Casimir inequalities for a spin-(½, 3/2, 3/2) Heisenberg strip with three sites, one heptagon and one octagon per cell

Each cell n ∈ ℤ has spins aₙ, bₙ and cₙ of lengths ½, 3/2 and 3/2 (ħ = 1), and

H = Σₙ [2 (aₙ·bₙ + aₙ·bₙ₊₁) + bₙ·cₙ + cₙ·aₙ₊₂].

Bound the ground-state energy per cell, e, in exact rationals by adding angular momenta.

Bounds are rounded outwards (lower ones down, upper ones up), but a fraction's decimal after ≈ is rounded to the nearest. The gap and percentages come from the printed bounds, and the one after “at most” is rounded up.

Averaged over n, let x = ⟨aₙ·bₙ⟩, y = ⟨aₙ·bₙ₊₁⟩, z = ⟨bₙ·cₙ⟩ and u = ⟨cₙ·aₙ₊₂⟩, so that e = 2x + 2y + z + u. A block here is two groups of spins, with one coupling inside each and one between them. The pairs in a group of total length A add up to [A(A + 1) − Σs(s + 1)]/2, and groups of lengths A ≥ B have a scalar product in [−B(A + 1), AB]. A block's lowest level is a linear inequality on the means, and a linear program combines these.

Single bonds give x ≥ −5/4, y ≥ −5/4, z ≥ −15/4 and u ≥ −5/4, so e ≥ −5/2 − 5/2 − 15/4 − 5/4 = −10.

Blocks of three spins:
- a₁·(b₁ + b₂) ≥ −½×(3 + 1), so x + y ≥ −2 (the last optimum had −5/2).
- a₃·(c₁ + b₃) ≥ −½×(3 + 1), so x + u ≥ −2 (was −5/2).
- b₂·(a₁ + c₂) ≥ −3/2×(2 + 1), so y + z ≥ −9/2 (was −5).
Then e = (x + y) + (x + u) + (y + z) ≥ −2 − 2 − 9/2 = −17/2 = −8.5. An optimal point is x = −1, y = −1, z = −7/2, u = −1.

Blocks of four spins:
- b₂·(a₁ + a₂ + c₂) ≥ −3/2×(5/2 + 1), so x + y + z ≥ −21/4 (was −11/2).
- a₃·(c₁ + b₃ + b₄) ≥ −½×(9/2 + 1), so x + y + u ≥ −11/4 (was −3).
Then e = (x + y + z) + (x + y + u) ≥ −21/4 − 11/4 = −8. An optimal point is x = −3/4, y = −1, z = −7/2, u = −1. Such blocks of five or six gain nothing in x, y, z and u alone.

Bring in the uncoupled p = ⟨aₙ·cₙ⟩, q = ⟨aₙ·aₙ₊₁⟩, r = ⟨cₙ·cₙ₊₁⟩ and t = ⟨aₙ·cₙ₊₁⟩, which must cancel in the end:
- With a₁ + a₂ + c₂ of length ½, 3/2 or 5/2, 5 b₂·(a₁ + a₂ + c₂) + 3 (a₁·a₂ + a₁·c₂ + a₂·c₂) is at least −25/4 − 27/4 = −13, −75/4 − 9/4 = −21 or −105/4 + 21/4 = −21, so 5x + 5y + 5z + 3p + 3q + 3t ≥ −21.
- With c₁ + a₂ + a₃ of length ½, 3/2 or 5/2, −c₂·(c₁ + a₂ + a₃) + c₁·a₂ + c₁·a₃ + a₂·a₃ is at least −3/4 − 9/4 = −3, −9/4 − 3/4 = −3 or −15/4 + 7/4 = −2, so u − p + q − r ≥ −3.
- With a₂ + c₂ of length 1 or 2, −4 a₁·(a₂ + c₂) + a₂·c₂ is at least −2 − 5/4 = −13/4 or −4 + 3/4 = −13/4, so p − 4q − 4t ≥ −13/4.
- With c₁ + c₂ of length 0, 1, 2 or 3, −6 a₁·(c₁ + c₂) + c₁·c₂ is at least 0 − 15/4 = −15/4, −3 − 11/4 = −23/4, −6 − 3/4 = −27/4 or −9 + 9/4 = −27/4, so −6p + r − 6t ≥ −27/4.
- a₁·a₂ ≤ ½×½, so q ≤ 1/4.
Then e = (3/34)(x + y) + (1/5)(5x + 5y + 5z + 3p + 3q + 3t) + (31/34)(x + y + u) + (3/34)(u − p + q − r) + (3/170)(p − 4q − 4t) + (3/34)(−6p + r − 6t) − (21/34)q ≥ −3/17 − 21/5 − 341/136 − 9/34 − 39/680 − 81/136 − 21/136 = −541/68 ≈ −7.9559. An optimal point is x = −41/34, y = −27/34, z = −109/34, u = −3/4, p = 47/68, q = 1/4, r = 123/68, t = 25/34.

All two-group blocks of up to six among nine consecutive spins (ordered a₁, b₁, c₁, a₂, …), with 24 unknowns, give e ≥ −7.6785 from 22 inequalities, a separate certificate that is not printed. The uncoupled p, q, r and t were picked with hindsight, by trying subsets of the means in this program's certificate.

From above, take products of blocks in which two groups at full length are coupled to their least total spin. The projection theorem gives the moments, and a bond between blocks has their product. Periods of 1, 2 and 3 cells were searched.
- Single spins, repeated every cell: point a₁, c₁ up and b₁ down. Then x = −3/4, y = −3/4, z = −9/4 and u = 3/4, so e ≤ −9/2 = −4.5.
- Pairs, repeated every cell: couple b₁ with a₁ to total spin 1, pointing up, so that ⟨a₁·b₁⟩ = −5/4, ⟨bᶻ₁⟩ = 5/4 and ⟨aᶻ₁⟩ = −1/4; point c₁ down. Then x = −5/4, y = −5/16, z = −15/8 and u = 3/8, so e ≤ −37/8 = −4.625.
- Up to five spins, repeated every cell: couple a₁ + c₁ (spin 2) with b₁ to total spin ½, pointing up, so that ⟨a₁·b₁⟩ = −9/8, ⟨b₁·c₁⟩ = −27/8, ⟨aᶻ₁⟩ = 1/4, ⟨cᶻ₁⟩ = 3/4 and ⟨bᶻ₁⟩ = −1/2. Then x = −9/8, y = −1/8, z = −27/8 and u = 3/16, so e ≤ −91/16 = −5.6875.

Numerically, locally translation-invariant density matrices on 7 spins certify e ≥ −7.679 (1 s for the best cluster tried), and a matrix-product state of bond dimension 32 certifies e ≤ −7.010 (3 s). The gap between the rational bounds −7.6785 (from all two-group blocks) and −91/16 is 1.99, about 28% of |e| ≈ 7.010. By the numerical bounds, the rational lower bound's own error is at most 34% of that gap.

The matrix-product state has x = −0.776, y = −0.849, z = −3.133, u = −0.627, p = 0.547, q = 0.117, r = 0.909 and t = 0.631 (uncertified). Its excess over −541/68, which includes its own error, is the sum of each inequality's slack times its multiplier:

inequality | slack | multiplier | product
x + y ≥ −2 | 0.375 | 3/34 | 0.033
5x + 5y + 5z + 3p + 3q + 3t ≥ −21 | 1.095 | 1/5 | 0.219
x + y + u ≥ −11/4 | 0.498 | 31/34 | 0.454
u − p + q − r ≥ −3 | 1.034 | 3/34 | 0.091
p − 4q − 4t ≥ −13/4 | 0.805 | 3/170 | 0.014
−6p + r − 6t ≥ −27/4 | 0.591 | 3/34 | 0.052
q ≤ 1/4 | 0.133 | 21/34 | 0.082

These products, from the rounded means, add up to 0.945.

With coupling J on the z and u bonds, e = 2x + 2y + Jz + Ju. Keep to coupled pairs. Other blocks then matter too:
- c₁·(b₁ + a₃) ≥ −3/2×(2 + 1), so z + u ≥ −9/2.

J | optimal x, y, z, u | e ≥
0 to 1 | −3/4, −5/4, −13/4, −3/4 | −4 − 4J
1 to 8 | −3/4, −1, −7/2, −1 | −7/2 − (9/2)J